Bosons with pair hopping on the three-leg ladder at filling 1/2

Each site of the infinite three-leg ladder (A sites on the middle leg, B sites on the outer two) holds any number of bosons, n = b†b. An A site (1/3 of all) has 2 middle bonds and 2 rung bonds, and a B site has 2 outer bonds and 1 rung bond.
H = −Σ_middle K_ij − 2 Σ_outer K_ij − Σ_rung K_ij + Σ u_i, with K_ij = b_i†b_j + ½b_i†²b_j² + h.c. and u = 8n(n − 1).
Bound e, the lowest energy per site at mean density ⟨n⟩ = 1/2.

Bounds and percentage ranges are rounded outwards (lower ends down, upper ends up). Gaps and other percentages come from the printed numbers.

Anderson's bound writes H as a sum of overlapping cluster Hamiltonians h, each at least its lowest level. A chemical potential handles the density: replacing u by v = u + n shifts e by 0.5. Each h conserves N = Σ n, so small N can be diagonalized (levels at or near the minimum are rounded down, to certified floors). For the tail of large N, h is bounded by a sum of one-site floors, since K_ij ≤ κ_i + κ_j with κ = ½n + ½n².
A middle bond has h = −K₁₂ + ¼(v₁ + v₂). On |1, 1⟩, |2, 0⟩ (symmetrized) it is [1/2, −2; −2, 7/2]. For N = 0…2 the lowest levels are 0, −0.7501, −0.5. For whole n the floor is 1.5n² − 2.25n ≥ 2n − 2.75 on each end, so h ≥ 2N − 5.5, which is at least 0.5 from N = 3 on.
An outer bond has h = −2K₁₂ + 0.4(v₁ + v₂). On |1, 1⟩, |2, 0⟩ (symmetrized) it is [0.8, −4; −4, 5.2]. For N = 0…2 the lowest levels are 0, −1.6001, −1.565. For whole n the floor is 2.2n² − 3.8n ≥ 3n − 4.8 on each end, so h ≥ 3N − 9.6, which is at least −0.6 from N = 3 on.
A rung bond, from A to B, has h = −K₁₂ + ¼v₁ + 0.2v₂. On |0, 2⟩, |1, 1⟩, |2, 0⟩ it is [3.6, −√2, −1; −√2, 0.45, −√2; −1, −√2, 9/2]. For N = 0…2 the lowest levels are 0, −0.7754, −0.644. For whole n the floor is 1.5n² − 2.25n ≥ 2n − 2.75 on A and 1.1n² − 1.9n ≥ 2n − 3.4 on B, so h ≥ 2N − 6.15, which is at least −0.15 from N = 3 on.
So e ≥ −0.5 + 1/3 × (−0.7501) + 2/3 × (−1.6001) + 2/3 × (−0.7754) ≥ −2.334.

For the star of bonds around an A site, let h be 0.58u + 1.17n at the centre, plus the mean of 0.23u + 0.42n − K over its 2 middle neighbours, plus the mean of 0.2u + 0.34n − 1.14K over its 2 rung neighbours. For N = 0…7 the lowest levels are 0, −0.501, −0.7097, −0.7091, −0.485, 0.106, 1.206, 2.647. For whole n the floor is 3.57n² − 4.54n ≥ 0.9n − 1.87 on the centre, 0.67n² − 0.96n ≥ 0.9n − 1.19 on each of 2 tips and 0.515n² − 0.915n ≥ 0.9n − 1.57 on each of 2 tips, so h ≥ 0.9N − 7.39, which is at least −0.19 from N = 8 on.
For the star of bonds around a B site, let h be 0.53u + 0.9n at the centre, plus the mean of 0.37u + 0.61n − 2K over its 2 outer neighbours, plus 0.095u + 0.045n − 0.43K for its rung neighbour. For N = 0…6 the lowest levels are 0, −0.922, −1.2656, −1.2649, −0.729, 0.521, 2.336. For whole n the floor is 3.025n² − 4.555n ≥ 1.5n − 3.03 on the centre, 0.98n² − 1.675n ≥ 1.5n − 2.43 on each of 2 tips and 0.545n² − 0.93n ≥ 1.5n − 2.68 on one tip, so h ≥ 1.5N − 10.57, which is at least −0.07 from N = 7 on.
The stars add up to H with u replaced by u + 1.68n, so e ≥ −0.84 + 1/3 × (−0.7097) + 2/3 × (−1.2656) ≥ −1.921.

Trial states bound e from above. The best Gutzwiller product of one-site states that was found has probabilities P(0), P(1), … ≈ 0.512, 0.456, 0.031, 0.001, <0.001, … with |⟨b⟩| = 0.66 on B, and 0.563, 0.418, 0.019, <0.001, … with |⟨b⟩| = 0.62 on A. From its unrounded amplitudes, on-site energy 0.4815 and hopping −2.0836 give e ≤ −1.602. Products of clusters of 2 sites, holding 1/2 of the middle bonds and 1/2 of the outer bonds, give −1.637. Matrix-product states of bond dimension 2, 4, 8 and 12 give −1.661, −1.710, −1.725 and −1.726.

In the table, a cluster's bonds first have equal weights within a class, each with its share of its ends. Then each u, n and bond gets its own weight. The chemical potential is optimized for every entry. Sectors up to the listed N (lower for a row's smaller clusters) are certified one by one, on symmetric states, which hold the lowest level by Perron–Frobenius. A double star is a bond and every bond that touches it. 'With all neighbours' adds every adjacent site, and all bonds among them. Gaps from the reweighted bounds to −1.726 are relative to T = 2.11, the size of the hopping energy in the matrix-product state.
clusters | sites | N ≤ | states in the largest sector | e ≥ (equal) | e ≥ (reweighted) | gap | seconds
bonds | 2, 2, 2 | 24 | 25 | −2.334 | −2.334 | 29% | 0.2
4-rings | 4 | 6 | 44 | −2.002 | −2.002 | 13% | 0.06
stars | 5, 4 | 8 | 175 | −1.935 | −1.921 | 9.2% | 0.3
two 4-rings on one bond | 6, 6 | 9 | 1036 | −1.910 | −1.859 | 6.3% | 0.9
sections 2 sites long | 6 | 9 | 518 | −1.965 | −1.965 | 11% | 0.2
double stars | 8, 6, 7 | 14 | 20726 | −1.869 | −1.838 | 5.3% | 16
bonds with all neighbours | 8, 6, 7 | 11 | 8334 | −1.865 | −1.835 | 5.2% | 4
sections 3 sites long | 9 | 13 | 51744 | −1.823 | −1.815 | 4.2% | 14

Once averaged over the lattice's symmetries, a state has the same ⟨n⟩, ⟨u⟩ and ⟨K⟩ throughout each class, and reweighting exploits that. The optimum of the equally weighted sections 3 sites long has these uncertified averages:
part | averages | its best share of the class's u or K
α: 4 B sites of degree 2 | ⟨n⟩ = 0.53, ⟨u⟩ = 0.39 | 0.42
β: 2 A sites of degree 3 | ⟨n⟩ = 0.43, ⟨u⟩ = 0.21 | 0.32
γ: 2 B sites of degree 3 | ⟨n⟩ = 0.54, ⟨u⟩ = 0.43 | 0.58
δ: 1 A site of degree 4 | ⟨n⟩ = 0.42, ⟨u⟩ = 0.21 | 0.68
4 rung bonds α–β | ⟨K⟩ = 0.82 | 0.19
4 outer bonds α–γ | ⟨K⟩ = 1.03 | 1.00
2 middle bonds β–δ | ⟨K⟩ = 0.78 | 1.00
2 rung bonds γ–δ | ⟨K⟩ = 0.78 | 0.81
After reweighting, ⟨u⟩ = 0.42 on B sites, ⟨u⟩ = 0.21 on A sites, ⟨K⟩ = 0.81 on rung bonds, ⟨K⟩ = 1.03 on outer bonds and ⟨K⟩ = 0.77 on middle bonds. Leaving the weights of n, of u or of the bonds unoptimized gives −1.820, −1.821 or −1.823. With all weights free, also making equivalent sites agree on every P(n) up to n = 4 adds nothing visible. At the reweighted optimum (−1.815) the 9-site cluster has N = 4 and 5 with weights 0.50 and 0.50. Thus −1.815 ≤ e ≤ −1.726, and the Gutzwiller bound is too high by 5.8% to 11% of T.

With the hopping scaled by s, using reweighted two 4-rings on one bond:
s | e ≥ | Gutzwiller e ≤ | its largest |⟨b⟩|
1/4 | −0.395 | −0.314 | 0.54
1/2 | −0.839 | −0.682 | 0.58
3/4 | −1.329 | −1.110 | 0.63
5/4 | −2.424 | −2.150 | 0.69
As e is concave in s, the true hopping energy at s = 1 is at least (−2.424 + 1.726)/0.25 = −2.792 and at most (−1.726 + 0.395)/0.75 < −1.774.